Cutting an acyclic C₁₁H₁₃ radical into fragments: lower bounds in the Hubbard model

The molecule is C₁₁H₁₃, with the SMILES [CH2]C(=C)C(=CC=C)C(=C)C=C. Its 11 carbons, numbered in that order, have one π orbital each, and the 10 bonds are 1–2–3, 4–5–6–7, 8–9, 10–11, 2–4, 4–8 and 8–10. The Hamiltonian is H = −t Σ hᵢⱼ + U Σ nᵢ↑nᵢ↓, where hᵢⱼ = Σσ (c†ᵢσ cⱼσ + h.c.) hops along a bond. Here t = 1 and U = 4, so energies are in units of t.

We bound E₀, the lowest energy of this finite lattice model with 11 π electrons, using interacting pieces of at most six atoms.

Bounds are rounded outwards (lower ones down, upper ones up, after a tiny safety margin that can shift even round values). Gaps and percentages come from the printed numbers.

From above, the best determinant found gives −4.634 and a Lanczos vector of spin 1/2 over 213,444 determinants gives E₀ ≤ −5.730, with a hopping energy of −9.65. For a lower bound, put xᵢ = nᵢ − 1 and qᵢ = xᵢ²/2. Since Σxᵢ = 0, the on-site terms equal 4Σqᵢ. If H is cut into pieces, E₀ is at least the sum of their lowest eigenvalues, each taken over all electron numbers N and spins S (Anderson's bound).

Start with the bonds. Each term is shared equally among those of the 10 pieces that contain it. Like pieces share a row.

piece | how many | N, S | energy ≥
−h₁₂ + 4q₁ + (4/3)q₂ | 3 | 2, 0 | −1.07037
−h₂₄ + (4/3)(q₂ + q₄) | 2 | 2, 0 | −1.44152
−h₄₅ + (4/3)q₄ + 2q₅ | 2 | 2, 0 | −1.33334
−h₅₆ + 2(q₅ + q₆) | 1 | 2, 0 | −1.23607
−h₆₇ + 2q₆ + 4q₇ | 2 | 2, 0 | −1.00001

So E₀ ≥ −3×1.07037 − 2×1.44152 − 2×1.33334 − 1.23607 − 2×1.00001 = −11.99692. The pieces' ground states disagree: ⟨q₂⟩ is 0.111 in {1, 2} but 0.171 in {2, 4} (the symmetry-averaged trial state has 0.119). Moving a little of a term to the piece where it contributes the higher energy raises the sum.

The next table tunes the shares, then adds a free-electron piece that spans the whole graph (its minimum is −Σ|one-electron levels|), and then lets overlapping pieces trade terms Sᵢ·Sⱼ, xᵢxⱼ and longer hops that cancel in the sum. A piece that lies inside a larger one is dropped.

pieces | how many | atoms in each | equal | tuned | free piece | trades | gap/hopping energy | seconds
bonds | 10 | 2 | −11.997 | −11.826 | −9.527 | −9.527 | 39% | 1.5
stars (an atom and its neighbours) | 6 | 3–4 | −7.142 | −6.204 | −6.204 | −6.166 | 4.5% | 2.8
connected triples | 12 | 3 | −8.075 | −7.243 | −7.209 | −7.143 | 15% | 3.7
connected sets of four | 16 | 4 | −8.311 | −6.109 | −6.109 | −6.055 | 3.4% | 12
bonds with all their neighbours | 5 | 4–6 | −7.182 | −5.964 | −5.964 | −5.930 | 2.1% | 15

For the bonds with all their neighbours, the three steps remove 84%, 0% and 2% of the equal shares' gap.

Here is a whole certificate on the bonds with all their neighbours, with the shares from the column “tuned” rounded. One piece is left with no terms. A piece's slack is its mean in the trial state less its bound.

piece | copies | N, S | energy ≥ | slack
−(h₁₂ + h₂₃) − 0.9h₂₄ − 0.4h₄₅ − 0.3h₄₈ + 4(q₁ + q₂ + q₃) + 3.3q₄ + 0.3q₅ − 0.1q₈ | 1 | 5, 1/2 or 7, 1/2 | −1.983 | 0.108
−0.1(h₂₄ + h₈,₁₀) − 0.2h₄₅ − 0.3(h₄₈ + h₈₉) + 1.2(q₄ + q₉) + 0.1q₅ + 1.1q₈ | 1 | 6, 0 | −0.610 | 0.053
−0.4h₄₅ − (h₅₆ + h₆₇) − 0.4q₄ + 3.6q₅ + 4(q₆ + q₇) | 1 | 4, 0 | −1.557 | 0.067
−0.4h₄₈ − 0.7h₈₉ − 0.9h₈,₁₀ − h₁₀,₁₁ − 0.1q₄ + 3q₈ + 2.8q₉ + 4(q₁₀ + q₁₁) | 1 | 5, 1/2 | −1.830 | 0.022

So E₀ ≥ −1.983 − 0.610 − 1.557 − 1.830 = −5.980. The slacks add up to 0.250, which is this certificate's gap, and 43% of that lies in the piece on {1, 2, 3, 4, 5, 8}. The best entry in the table of all the cuts gives −5.930 ≤ E₀ ≤ −5.730.